The best shape of cluster for the t–J model on the square lattice at n = 1/3

Spin-½ electrons move on an infinite two-dimensional lattice, and the operators c are projected so that no site is doubly occupied. The bond vectors, in the lattice basis, are (1,0), (0,1). Each site has four bonds.

  H = Σ_bonds [−t T_ij + J(S_i·S_j − (1/4) n_i n_j)],

with T_ij = Σ_σ (c†_iσ c_jσ + h.c.), n_i = n_i↑ + n_i↓ and S_i the spin at i. Here t = 1 and J = 0.4. There are n = 1/3 electrons per site, and e is the ground-state energy per site.

Which of these clusters of five sites gives the highest lower bound on e? Sites are named by position, so 10 is the site at (1,0).
  (a) 00 01 02 10 12
  (b) 01 02 10 11 21
  (c) 01 10 11 12 21
  (d) 00 01 02 10 11

Bounds are rounded outwards (lower ones down, upper ones up). Gaps come from the printed numbers.

Averaging a ground state over the lattice's symmetries keeps its energy and gives equivalent terms equal means. So if a cluster operator h has the same total coefficient, for each type of term, as one cell of H − μ Σ n_i, then e − (1/3)μ = ⟨h⟩, which is at least the lowest level λ of h over all sectors of particle number and Sᶻ. Each bound has its own best μ, and a cluster's means refer to a mixture of the lowest states of h with the right density. A cell has two bonds, so with the sites numbered as listed, equal weights are:
cluster | bonds | shape | weight of a bond | of a site
(a) | 12 14 23 35 | path | 1/2 | 1/5
(b) | 12 14 34 45 | tree | 1/2 | 1/5
(c) | 13 23 34 35 | star | 1/2 | 1/5
(d) | 12 14 23 25 45 | 4-ring, one dangling site | 2/5 | 1/5

Upper bounds come from trial states. Uncorrelated sites, filled at random, have energy −1/45. A Fermi sea with one fixed spin direction on each site (a net spin of 0.17 per site) gives e ≤ −0.7500. Separate strips holding 7/8 of the bonds, in matrix-product states of bond dimension 120, give e ≤ −0.8036. A gap is the distance from a lower bound to −0.8036, relative to the energy −1/45 + 0.8036 ≈ 0.7814 gained over the uncorrelated sites.

Each bound is at its best μ. N lists the particle numbers in one optimal mixture, with uncertified probabilities.
cluster | equal weights | optimized weights | gap | N | seconds
(a) | −1.2278 | −1.1790 | 48% | 1 (0.33), 2 (0.67) | <0.1
(b) | −1.2363 | −1.1523 | 45% | 1 (0.33), 2 (0.67) | <0.1
(c) | −1.2193 | −1.1313 | 42% | 1 (0.33), 2 (0.67) | <0.1
(d) | −1.1868 | −1.1455 | 44% | 1 (0.33), 2 (0.67) | 0.1

Cluster (c) is best after optimization, while with equal weights (d) is best. More bonds do not settle it: (d) has 5, against 4 in (c). Reweighting helps (c) most, by 0.0880.

The weights of (a), at μ = −2.59, round to
  h = −1.32(T_12 + T_23)/2 − 0.68(T_14 + T_35)/2 + 0.44(S_1·S_2 + S_2·S_3)/2 + 0.36(S_1·S_4 + S_3·S_5)/2 − 0.15(n_1 n_2 + n_2 n_3)/2 − 0.05(n_1 n_4 + n_3 n_5)/2 + 1.3(n_1 + n_3)/2 + 0.84 n_2 + 0.45(n_4 + n_5)/2.
With 0, 1, 2, … electrons the lowest levels are about 0.00, −0.317, −0.315, −0.06, 0.57, 2.01. The proved minimum gives e ≥ −0.3167 − 2.59 × 1/3 ≥ −1.1801. A separate certificate, not shown, has less rounded coefficients, and its own minimum over all particle numbers gives −1.1790.

The weights of (d), at μ = −2.47, round to
  h = −1.05(T_12 + T_25)/2 − 0.53(T_14 + T_45)/2 − 0.42 T_23 + 0.36(S_1·S_2 + S_2·S_5)/2 + 0.23(S_1·S_4 + S_4·S_5)/2 + 0.21 S_2·S_3 − 0.13(n_1 n_2 + n_2 n_5)/2 + 0.04(n_1 n_4 + n_4 n_5)/2 − 0.11 n_2 n_3 + 0.93(n_1 + n_5)/2 + 0.95 n_2 + 0.28 n_3 + 0.31 n_4.
The levels are about 0.00, −0.321, −0.323, 0.01, 0.72, 1.92. The proved minimum gives e ≥ −0.3226 − 2.47 × 1/3 ≥ −1.1460. A separate certificate with less rounded coefficients gives −1.1455.

For (c), at μ = −2.31, h is the sum over rows of the coefficient times the average of the operators.
operators | equal share | mean at equal shares (uncertified) | optimized coefficient, rounded
n_i, total 2.31:
  n_1, n_2, n_4, n_5 | 4/5 | 0.28 | 1.1
  n_3 | 1/5 | 0.53 | 1.21
The terms that leave no choice add −2(T_13 + T_23 + T_34 + T_35)/4 + 0.8(S_1·S_3 + S_2·S_3 + S_3·S_4 + S_3·S_5)/4 − 0.2(n_1 n_3 + n_2 n_3 + n_3 n_4 + n_3 n_5)/4.
The levels are about 0.00, −0.361, −0.361, 0.01, 0.37, 1.81. The proved minimum gives e ≥ −0.3614 − 2.31 × 1/3 = −1.1314. A separate certificate with less rounded coefficients gives −1.1313. Equal weights let ⟨n_3⟩ exceed ⟨n_1⟩ by 0.25, and the optimum brings both to about 0.33.

The gap 0.3277 of (c) splits among the terms of H by the difference of their uncertified means:
term | coefficient per site | mean in the bound | in the best trial state | part of the gap
T_ij | −2 | 0.542 | 0.385 | 0.314
S_i·S_j | 0.8 | −0.045 | −0.023 | 0.018
n_i n_j | −0.2 | 0.059 | 0.079 | −0.004

Two shapes can share H, each adding its own λ. Pairing (c) with (a), (b) or (d) gains nothing at this precision.

Result: −1.1313 ≤ e ≤ −0.8036, a gap of 42%. The lower bound comes from the separate certificate for cluster (c). The best mean-field energy found, −0.7500, is too high by 0.0536 to 0.3813.

With J tripled, the optimized bounds become (a) −1.2428, (b) −1.2349, (c) −1.2294 and (d) −1.2331, so the lead is unchanged.